Lattice gas on the trillium lattice, with a hard core, V₂ and V₃

The infinite trillium lattice has sites (2,1,−1), (0,0,0), (−1,2,1), (1,−1,2), repeated with periods (4,0,0), (0,4,0) and (0,0,4), with metric R² = x² + y² + z². Each site has an occupation n = 0 or 1, and H = Σ V nᵢnⱼ, counting each pair once, with couplings labelled by symmetry class. No two particles may form a pair of class 1.

class | R² | example | pairs per site
1 | 6 | (2,1,−1) to (0,0,0) | 3
2 | 14 | (0,0,0) to (3,2,1) | 6
3 | 16 | (0,0,0) to (4,0,0) | 3

Bound the least energy per site E₀ at each density θ from 0 to close packing, for (V₂, V₃) = (6, −1) and (3, 1).

With spatial averages θ = ⟨n⟩ and P = ⟨nᵢnⱼ⟩, the energy per site is E = 6V₂P₂ + 3V₃P₃. An inequality that holds in every state of a small cluster can be averaged over all the cluster's symmetry images. That makes it a linear constraint on these moments in any configuration, periodic or not. Below, a, b, c, … are the values on a cluster's sites, in order, and brackets give the classes of their pairs. Coexisting domains of two structures attain the chord between their points (θ, E). Kanamori's method proves a chord to be E₀ by writing E minus the chord as a sum of nonnegative terms.

For (6, −1), E = 36P₂ − 3P₃. A search of periodic cells suggests these structures, with moments (θ, P₂, P₃):
I: the empty lattice; (0, 0, 0); E = 0
II: particles only where x ≡ 1 mod 4 (4-site cell, space group R32); (1/4, 0, 1/4); E = −3/4
III: particles only where z ≡ 0 mod 3 (12-site cell, space group P4₁2₁2); (1/3, 1/9, 2/9); E = 10/3

On the triangle a (0,0,0), b (4,0,0), c (3,2,1) [bc excluded; ac in class 2; ab in 3], the integer N = b+c−a has ⟨N⟩ = θ and ⟨N²⟩ = 3θ − 2P₂ − 2P₃, so N(N−1) ≥ 0 gives L₁ = θ − P₂ − P₃ ≥ 0.
Chord I–II is exact, as E + 3θ = 3L₁ + 39P₂ ≥ 0.
On the tetrahedron a (0,0,0), b (3,2,1), c (1,3,2), d (2,1,3) [bc, bd, cd excluded; ab, ac, ad in 2], N = a+b+c+d has ⟨N⟩ = 4θ and ⟨N²⟩ = 4θ + 6P₂, so (N−1)(N−2) ≥ 0 gives L₂ = 1 − 4θ + 3P₂ ≥ 0.
Chord II–III is exact, as E − (49θ − 13) = 3L₁ + 13L₂ ≥ 0.
On (−2,1,−1), (0,0,0), (−1,2,1) [all pairs excluded], only one particle fits, so L₃ = 1 − 3θ ≥ 0.
Also 1/3 − θ = (1/3)L₃, so III is close-packed.

So at chemical potential μ the ground state has θ = 1/4 for −3 < μ < 49. A linear program at fixed θ also bounds E₀, starting from the range that the one-site moment leaves each term alone (Fréchet's inequalities). The table gives its bound at the θ of II and III as larger clusters are admitted, and the worst gap there, relative to |E| = 10/3 of III.

θ | 1/4 | 1/3 | gap
each term alone (Fréchet) | −3/4 | −1 | 130%
plus L on ≤ 3 sites | −3/4 | −1 | 130%
plus L on ≤ 4 sites | −3/4 | 10/3 | 0

For (3, 1), E = 18P₂ + 3P₃. The candidates are:
I: θ = 0, E = 0
IV: particles only where x − y − z ≡ 2 mod 8 (8-site cell, space group R32); (1/8, 0, 0); E = 0
V: particles only where y − z ≡ 0 mod 6 (12-site cell, space group C222₁); (1/6, 0, 1/18); E = 1/6
II: θ = 1/4, E = 3/4
III: θ = 1/3, E = 8/3

Chord I–IV is exact, as E = 18P₂ + 3P₃ ≥ 0.
On a cluster of 20 sites, optimized weights (not listed), checked on all 4,684 allowed states, give L₄ = 7 − 55θ + 117P₂ + 39P₃ ≥ 0.
Chord IV–V is not proved: E − (4θ − 28/55) = (4/55)L₄ + (522/55)P₂ + (9/55)P₃ ≥ 0 falls 1/110 short, at moments (7/55, 0, 0) for which no structure was found.
On a (2,1,−1), b (0,0,0), c (4,0,0), d (3,−2,1), e (3,2,1), f (1,−1,2), g (2,1,3) [ab, ac, ae, bf, cd, ce, df, eg, fg excluded; ad, af, bd, be, bg, cf, cg, dg, ef in 2; ag, bc, de in 3], N = a+b+c+d+e+f+g has ⟨N⟩ = 7θ and ⟨N²⟩ = 7θ + 18P₂ + 6P₃, so (N−1)(N−2) ≥ 0 gives L₅ = 1 − 7θ + 9P₂ + 3P₃ ≥ 0.
Chord V–II is exact, as E − (7θ − 1) = L₅ + 9P₂ ≥ 0.
On a (2,1,−1), b (0,0,0), c (4,0,0), d (3,2,1), e (1,−1,2) [ab, ac, ad, be, cd excluded; ae, bd, ce, de in 2; bc in 3], N = a+b+c+d+e has ⟨N⟩ = 5θ and ⟨N²⟩ = 5θ + 8P₂ + 2P₃, so (N−1)(N−2) ≥ 0 gives L₆ = 1 − 5θ + 4P₂ + P₃ ≥ 0.
Chord II–III is exact, as E − (23θ − 5) = 2L₂ + 3L₆ ≥ 0.
So θ = 1/4 for 7 < μ < 23. This leaves out the structures next to an unproved chord. At θ = 1/3 the linear program's bound, with Fréchet's inequalities always kept, drops from 8/3 to 7/3 without L₆. No other single L matters there.

The searches whose results were kept took 0.6 s, with candidate clusters and inequalities already listed.